The spectral gap from a supersymmetric partner

(a) On the line let W = x³/4 + x²/4 − x/2 and H₋ = −d²/dx² + W² − W′. Bound the gap Δ above its ground state.
(b) As in (a), with W = x³/2 + x²/4 − x/2.
(c) As in (a), with W = 3x³ + x²/4 − x/2.

Bounds are rounded outwards (lower ones down, upper ones up). Percentages come from the rounded numbers as printed.

(a) With Q = d/dx + W, H₋ = Q†Q annihilates the normalizable exp(−∫W). QQ† has the same spectrum without that zero, so Δ is the lowest level of H = QQ† = −d²/dx² + V, with V = W² + W′. Here V = x⁶/16 + x⁵/8 − 3x⁴/16 − x³/4 + x² + x/2 − 1/2.

The Bakry–Émery bound Δ ≥ inf 2W′ says nothing, as 2W′ = 3x²/2 + x − 1 gets down to about −1.2.

For real w(x), integrating ‖ψ′ + wψ‖² by parts gives H = A†A + U, with A = d/dx + w and U = V + w′ − w². As A†A ≥ 0, Δ ≥ inf U, and a number lies under U if the difference can be written with no negative term.

With w = ax, U = x⁶/16 + x⁵/8 − 3x⁴/16 − x³/4 + (1 − a²)x² + x/2 + a − 1/2, and inf U is largest near a = 0.724. For w = 7x/10,
  w′ = 7/10 and w² = 49x²/100
  U = x⁶/16 + x⁵/8 − 3x⁴/16 − x³/4 + 51x²/100 + x/2 + 1/5
  U − 1/15 = (x + 1/3)²[(1/16)(x² + 2x/3 − 12/5)² + (1/45)(x + 29/12)² + 443/61200] + (392/3825)(x + 55/63)² ≥ 0
so Δ ≥ 1/15 > 0.066.

With w = bx + a, U = x⁶/16 + x⁵/8 − 3x⁴/16 − x³/4 + (1 − b²)x² + (1/2 − 2ab)x − a² + b − 1/2, and inf U is largest near a = 0.289 and b = 0.866. For w = 17x/20 + 11/40,
  w′ = 17/20 and w² = 289x²/400 + 187x/400 + 121/1600
  U = x⁶/16 + x⁵/8 − 3x⁴/16 − x³/4 + 111x²/400 + 13x/400 + 439/1600
  U − 13/50 = (1/16)x²(x + 2)²(x − 1)² + (11/400)(x + 13/22)² + 21/4400 ≥ 0
so Δ ≥ 13/50 = 0.26.

No orthogonality is needed for an upper bound on the partner. Take ψ = φ = e^(−(x + 1/4)²/2), so that ψ′/φ = −x − 1/4. Averaging over the normalized φ², x is Gaussian with mean −1/4 and variance 1/2, so ⟨x⟩ = −1/4, ⟨x²⟩ = 9/16, ⟨x³⟩ = −25/64, ⟨x⁴⟩ = 241/256, ⟨x⁵⟩ = −1041/1024 and ⟨x⁶⟩ = 10681/4096. Then
  kinetic = ⟨x² + x/2 + 1/16⟩ = 9/16 − 1/8 + 1/16 = 1/2
  potential = ⟨x⁶/16 + x⁵/8 − 3x⁴/16 − x³/4 + x² + x/2 − 1/2⟩ = 10681/65536 − 1041/8192 − 723/4096 + 25/256 + 9/16 − 1/8 − 1/2 = −6911/65536
and Δ ≤ 1/2 − 6911/65536 = 25857/65536 < 0.395.

So 0.260 ≤ Δ ≤ 0.395, a gap of 35% of Δ itself. Numerically (uncertified) Δ ≈ 0.3858. On the same scale the lower bounds 0.066 and 0.260 miss it by 83% and 33%, and the upper by 2.4%.

(b) Here V = x⁶/4 + x⁵/4 − 7x⁴/16 − x³/4 + 7x²/4 + x/2 − 1/2.

The Bakry–Émery bound Δ ≥ inf 2W′ says nothing, as 2W′ = 3x² + x − 1 gets down to about −1.1.

With w = ax, U = x⁶/4 + x⁵/4 − 7x⁴/16 − x³/4 + (7/4 − a²)x² + x/2 + a − 1/2, and inf U is largest near a = 1.08. For w = 13x/12,
  w′ = 13/12 and w² = 169x²/144
  U = x⁶/4 + x⁵/4 − 7x⁴/16 − x³/4 + 83x²/144 + x/2 + 7/12
  U − 1337/2916 = (x + 7/6)²[(1/4)(x² − 2x/3 − 1/2)² + (5/36)(x + 2/15)² + 97/5040] + (17/1008)(x + 7/9)² ≥ 0
so Δ ≥ 1337/2916 > 0.458.

With w = bx + a, U = x⁶/4 + x⁵/4 − 7x⁴/16 − x³/4 + (7/4 − b²)x² + (1/2 − 2ab)x − a² + b − 1/2, and inf U is largest near a = 0.204 and b = 1.22. For w = 61x/50 + 1/5,
  w′ = 61/50 and w² = 3721x²/2500 + 61x/125 + 1/25
  U = x⁶/4 + x⁵/4 − 7x⁴/16 − x³/4 + 327x²/1250 + 3x/250 + 17/25
  U − 27/40 = (9/1250)(x + 5/6)² + (1/4)x²(x² + x/2 − 1)² + 11x²/2500 ≥ 0
so Δ ≥ 27/40 = 0.675.

Take ψ = φ = e^(−3(x + 1/6)²/4), so that ψ′/φ = −3x/2 − 1/4. Averaging over the normalized φ², x is Gaussian with mean −1/6 and variance 1/3, so ⟨x⟩ = −1/6, ⟨x²⟩ = 13/36, ⟨x³⟩ = −37/216, ⟨x⁴⟩ = 505/1296, ⟨x⁵⟩ = −2281/7776 and ⟨x⁶⟩ = 32581/46656. Then
  kinetic = ⟨9x²/4 + 3x/4 + 1/16⟩ = 13/16 − 1/8 + 1/16 = 3/4
  potential = ⟨x⁶/4 + x⁵/4 − 7x⁴/16 − x³/4 + 7x²/4 + x/2 − 1/2⟩ = 32581/186624 − 2281/31104 − 3535/20736 + 37/864 + 91/144 − 1/12 − 1/2 = 259/11664
and Δ ≤ 3/4 + 259/11664 = 9007/11664 < 0.773.

So 0.675 ≤ Δ ≤ 0.773, a gap of 13% of Δ itself. Numerically (uncertified) Δ ≈ 0.7584. On the same scale the lower bounds 0.458 and 0.675 miss it by 40% and 11%, and the upper by 1.9%.

(c) Here V = 9x⁶ + 3x⁵/2 − 47x⁴/16 − x³/4 + 37x²/4 + x/2 − 1/2.

The Bakry–Émery bound Δ ≥ inf 2W′ says nothing, as 2W′ = 18x² + x − 1 gets down to about −1.0.

With w = ax, U = 9x⁶ + 3x⁵/2 − 47x⁴/16 − x³/4 + (37/4 − a²)x² + x/2 + a − 1/2, and inf U is largest near a = 2.89. For w = 14x/5,
  w′ = 14/5 and w² = 196x²/25
  U = 9x⁶ + 3x⁵/2 − 47x⁴/16 − x³/4 + 141x²/100 + x/2 + 23/10
  U − 56/25 = (25/24)(x + 6/25)² + 9x²(x² + x/12 − 1/6)² + 71x²/600 ≥ 0
so Δ ≥ 56/25 = 2.24.

With w = bx + a, U = 9x⁶ + 3x⁵/2 − 47x⁴/16 − x³/4 + (37/4 − b²)x² + (1/2 − 2ab)x − a² + b − 1/2, and inf U is largest near a = 0.0833 and b = 3.00. For w = 3x + 1/12,
  w′ = 3 and w² = 9x² + x/2 + 1/144
  U = 9x⁶ + 3x⁵/2 − 47x⁴/16 − x³/4 + x²/4 + 359/144
  U − 359/144 = 9x⁶ + 3x⁵/2 − 47x⁴/16 − x³/4 + x²/4 = 9x²(x² + x/12 − 1/6)² ≥ 0
so Δ ≥ 359/144 > 2.493.

Take ψ = φ = e^(−15x²/8), so that ψ′/φ = −15x/4. Averaging over the normalized φ², x is Gaussian with mean 0 and variance 2/15, so ⟨x⟩ = 0, ⟨x²⟩ = 2/15, ⟨x³⟩ = 0, ⟨x⁴⟩ = 4/75, ⟨x⁵⟩ = 0 and ⟨x⁶⟩ = 8/225. Then
  kinetic = ⟨225x²/16⟩ = 15/8
  potential = ⟨9x⁶ + 3x⁵/2 − 47x⁴/16 − x³/4 + 37x²/4 + x/2 − 1/2⟩ = 8/25 − 47/300 + 37/30 − 1/2 = 269/300
and Δ ≤ 15/8 + 269/300 = 1663/600 < 2.772.

So 2.493 ≤ Δ ≤ 2.772, a gap of 10% of Δ itself. Numerically (uncertified) Δ ≈ 2.7261. On the same scale the lower bounds 2.240 and 2.493 miss it by 18% and 8.6%, and the upper by 1.7%.